A one-dimensional cluster A₄B₂ with contact forces

The real line holds four bosons A of mass 1 and two bosons B of mass 1. H = Σpᵢ²/2mᵢ + Σgᵢⱼδ(xᵢ − xⱼ) over 15 pairs (ħ = 1), where g(AA) = −3, g(AB) = −2 and g(BB) = 1. Is A₄B₂ stable, and where is the bottom E of its spectrum?

Decimal bounds, including those on the margin of stability, are rounded outwards (lower ones down, upper ones up). Percentages come from the printed bounds.

A pair of reduced mass μ has the cusp exp(−κ|x|), with κ = −μg: κ(AA) = 3 × 1/2 = 3/2, κ(AB) = 2 × 1/2 = 1 and κ(BB) = −1 × 1/2 = −1/2. So A₂ is bound at −½ × 3/2 × 3 = −9/4 and AB is bound at −½ × 1 × 2 = −1.

Hall–Post: the internal kinetic energy is the sum of the pairs' relative ones with weights (mᵢ + mⱼ)/6, and each weight divides that pair's energy. Dropping the BB repulsion leaves E ≥ −6 × (9/4)/(1/3) − 8 × 1/(1/3) = −129/2 = −64.5000.

Barta: E is at least the least Hψ/ψ of any positive ψ. The product ψ of the 15 cusps cancels every δ, and decays in each gap at the rate a = Σκ of the pairs spanning it. With vᵢ = −∂ᵢ ln ψ/mᵢ, the nine orderings up to reflection have
ordering | a | v | Hψ/ψ = −Σ½mv² | probability
AAAABB | 13/2, 10, 21/2, 8, 7/2 | −13/2, −7/2, −1/2, 5/2, 9/2, 7/2 | −187/4 | 0.1331
AAABAB | 13/2, 10, 21/2, 8, 7/2 | −13/2, −7/2, −1/2, 5/2, 9/2, 7/2 | −187/4 | 0.1331
AAABBA | 13/2, 10, 21/2, 8, 13/2 | −13/2, −7/2, −1/2, 5/2, 3/2, 13/2 | −211/4 | 0.0717
AABAAB | 13/2, 10, 19/2, 8, 7/2 | −13/2, −7/2, 1/2, 3/2, 9/2, 7/2 | −179/4 | 0.1471
AABABA | 13/2, 10, 19/2, 8, 13/2 | −13/2, −7/2, 1/2, 3/2, 3/2, 13/2 | −203/4 | 0.0792
AABBAA | 13/2, 10, 19/2, 10, 13/2 | −13/2, −7/2, 1/2, −1/2, 7/2, 13/2 | −219/4 | 0.0317
ABAAAB | 13/2, 8, 19/2, 8, 7/2 | −13/2, −3/2, −3/2, 3/2, 9/2, 7/2 | −163/4 | 0.1839
ABAABA | 13/2, 8, 19/2, 8, 13/2 | −13/2, −3/2, −3/2, 3/2, 3/2, 13/2 | −187/4 | 0.0495
BAAAAB | 7/2, 8, 19/2, 8, 7/2 | −7/2, −9/2, −3/2, 3/2, 9/2, 7/2 | −139/4 | 0.1707
The least value, in AABBAA, proves E ≥ −219/4 = −54.7500. The probabilities go as 1/Πa, halved for AABBAA, ABAABA and BAAAAB with no separate mirror image, and averaging with their unrounded values gives E ≤ −182709/4124 ≤ −44.3038.

The v need not be a gradient. Squaring ∂ᵢ + mᵢvᵢ proves E ≥ −max Σ½mv² whenever the separation speeds of two neighbours, before and after their exchange, add up to at least −2g: 6 for AA, 4 for AB and −2 for BB. The optimum rounds to this, with v reversed and negated in mirror images.
ordering | v | Σ½mv²
AAAABB | −6.43, −3.43, −0.43, 2.57, 4.35, 3.35 | 45.0223
AAABAB | −6.39, −3.39, −0.39, 1.98, 4.2, 3.99 | 44.9784
AAABBA | −6.22, −3.22, −0.22, 2.49, 1.49, 5.7 | 45.0077
AABAAB | −6.33, −3.33, −0.29, 1.34, 4.34, 4.26 | 45.01035
AABABA | −6.2, −3.2, 0.1, 1.39, 1.9, 5.98 | 44.99625
AABBAA | −5.99, −2.99, 0.5, −0.5, 2.99, 5.99 | 45.0702
ABAAAB | −6.28, −2.52, −1.56, 1.44, 4.44, 4.49 | 45.08485
ABAABA | −6.15, −2.2, −1.5, 1.5, 2.2, 6.15 | 44.9125
BAAAAB | −4.74, −4.5, −1.5, 1.5, 4.5, 4.74 | 44.9676
In ABAAAB, for instance, AB has 3.76 + 0.24 = 4 with BAAAAB, BA has 0.96 + 3.04 = 4 with AABAAB, AA has 2 × 3 = 6 and AB has 0.05 + 3.95 = 4 with ABAABA. Hence E ≥ −45.08485.

For an upper bound, let the rate in a gap depend freely on the two groups that it separates: a = 6.3 for A–A₃B₂, 4.1 for B–A₄B, 9.8 for A₂–A₂B₂, 8.4 for AB–A₃B, 8.2 for B₂–A₄, 10.4 for A₃–AB₂ and 9.8 for A₂B–A₂B.
ordering | probability | v | Σ½mv² | contacts Σga
AAAABB | 0.1400 | −6.3, −3.5, −0.6, 2.2, 4.1, 4.1 | 45.38 | −18.9 − 29.4 − 31.2 − 16.4 + 4.1 = −91.8
AAABAB | 0.1367 | −6.3, −3.5, −0.6, 2, 4.3, 4.1 | 45.80 | −18.9 − 29.4 − 20.8 − 16.8 − 8.2 = −94.1
AAABBA | 0.0890 | −6.3, −3.5, −0.6, 2, 2.1, 6.3 | 50.20 | −18.9 − 29.4 − 20.8 + 8.4 − 12.6 = −73.3
AABAAB | 0.1451 | −6.3, −3.5, 0, 1.4, 4.3, 4.1 | 44.60 | −18.9 − 19.6 − 19.6 − 25.2 − 8.2 = −91.5
AABABA | 0.0944 | −6.3, −3.5, 0, 1.4, 2.1, 6.3 | 49.00 | −18.9 − 19.6 − 19.6 − 16.8 − 12.6 = −87.5
AABBAA | 0.0405 | −6.3, −3.5, 0, 0, 3.5, 6.3 | 51.94 | −18.9 − 19.6 + 9.8 − 19.6 − 18.9 = −67.2
ABAAAB | 0.1692 | −6.3, −2.1, −1.4, 1.4, 4.3, 4.1 | 41.66 | −12.6 − 16.8 − 29.4 − 25.2 − 8.2 = −92.2
ABAABA | 0.0551 | −6.3, −2.1, −1.4, 1.4, 2.1, 6.3 | 46.06 | −12.6 − 16.8 − 29.4 − 16.8 − 12.6 = −88.2
BAAAAB | 0.1300 | −4.1, −4.3, −1.4, 1.4, 4.3, 4.1 | 37.26 | −8.2 − 25.2 − 29.4 − 25.2 − 8.2 = −96.2
The unrounded entries give E ≤ −44.7530, and sums of 3, 8 and 24 such functions, which lack in–out correlation between identical particles, give −44.8229, −44.8455 and −44.8503 (0.70 s).

Against E ≤ −44.8503, relative gaps are 44% for Hall–Post, 22% for Barta and 0.36% for the unrounded v, whose bound is −45.0103 (20 ms). Dropping the BB repulsion lowers that to −46.743. Uncertified, the optimum's multipliers (and the trial state) give probability 0.158 (0.164) to ABAAAB, 0.144 (0.146) to AABAAB and 0.150 (0.146) to AAAABB, the trial state's three likeliest orderings, while ⟨δ⟩ is 2.96 (2.95) for AA, 2.39 (2.39) for AB and 1.59 (1.68) for BB.

The same bound on the fragments gives thresholds of at least −34.2729 for B + A₄B, −45/2 for B₂ + A₄, at least −21.9841 for A + A₃B₂, at least −16.8878 for AB + A₃B, at least −11.0936 for A₂B + A₂B, at least −10.8019 for A₃ + AB₂ and at least −10.5689 for A₂ + A₂B₂. So A₄B₂ is stable, by at least 10.5774, or about 24% of |E|.